Bazley's bounds for two charged anyons with statistics parameter 3/4 in a trap

Two anyons in a plane gain the phase exp(iπα), α = 3/4, on exchange, and their wavefunction vanishes at contact. They have H = ½(p₁² + p₂² + r₁² + r₂²) + V in oscillator units, with V = 8/r at distance r. E is the lowest level with relative angular momentum −2 + α and an unexcited centre of mass.

Bounds are rounded outwards (lower ones down, upper ones up). Gaps and other percentages come from the printed numbers.

Write the state as f(r) times the free r^(5/4) exp(−r²/4). On f, H = 13/4 + K + V, and means ⟨…⟩ have the weight r^(7/2) exp(−r²/2). Here Krᵏ = k rᵏ − k(k + 5/2) rᵏ⁻², so Kr² = −9 + 2r². ⟨Krᵏ⟩ = 0 and ⟨r⟩ = μ = √2 Γ(11/4)/Γ(9/4) ≈ 2.007553 give ⟨r⁻¹⟩ = (2/7)μ, ⟨r²⟩ = 9/2, ⟨r³⟩ = (11/2)μ, ⟨r⁴⟩ = 117/4 and ⟨r⁵⟩ = (165/4)μ.

K has eigenfunctions f₀ = 1 and f₁ = 1 − (2/9)r², at 0 and 2, and ⟨f₁²⟩ = ⟨1 − (4/9)r² + (4/81)r⁴⟩ = 1 − 2 + 13/9 = 4/9. If P projects on the first n, Schwarz's inequality gives Bazley's V ≥ P(PV⁻¹P)⁻¹P. K plus this smaller operator is an n × n matrix with all other levels untouched, so its levels are lower bounds. V⁻¹ = r/8 needs
⟨f₀|r|f₀⟩ = ⟨r⟩ = μ
⟨f₀|r|f₁⟩ = ⟨r − (2/9)r³⟩ = μ − (11/9)μ = −(2/9)μ
⟨f₁|r|f₁⟩ = ⟨r − (4/9)r³ + (4/81)r⁵⟩ = μ − (22/9)μ + (55/27)μ = (16/27)μ.
Normalized, V⁻¹ ≈ [[0.2509, −0.08365], [−0.08365, 0.3346]], which is inverted before rounding.
n = 1 gives the level 8/(μ) ≈ 3.985, but f₁ stays at 2, so only E − 13/4 ≥ 2.
For n = 2, inverting and adding K gives [[4.347, 1.087], [1.087, 5.260]], with lowest eigenvalue 4.8035 − √(0.4565² + 1.087²) ≈ 3.625 < 4, so E − 13/4 ≥ 3.624.

From above, ⟨1/r − (2/9)r⟩ = (2/7)μ − (2/9)μ = (4/63)μ and ⟨1/r − (4/9)r + (4/81)r³⟩ = (2/7)μ − (4/9)μ + (22/81)μ = (64/567)μ give the Ritz matrix [[4.589, 1.530], [1.530, 6.079]], with lowest eigenvalue 5.334 − √(0.745² + 1.530²) ≈ 3.632. Here are the bounds on E − 13/4, with gaps relative to V's shift of this level, about 3.63.
n | lower | upper | gap
1 | 2.000 | 4.589 | 71%
2 | 3.6249 | 3.6324 | 0.21%
4 | 3.62592 | 3.62611 | 0.0052%
8 | 3.625959 | 3.626048 | 0.0025%
16 | 3.625992 | 3.626021 | 0.00080%
32 | 3.6260064 | 3.6260146 | 0.00023%
The last step divides the gap by 0.00080/0.00023 ≈ 3.5 ≈ 2^1.8, and 79% of the rest is the lower bound's, measured from the middle of the final enclosure. Even functions miss the cusp f′(0)/f(0) = 16/7. Inner projections and Rayleigh–Ritz on 6 powers of r, odd ones included (20 ms), give 3.62601289861 ≤ E − 13/4 ≤ 3.62601289875. Altogether 6.87601289861 ≤ E ≤ 6.87601289875.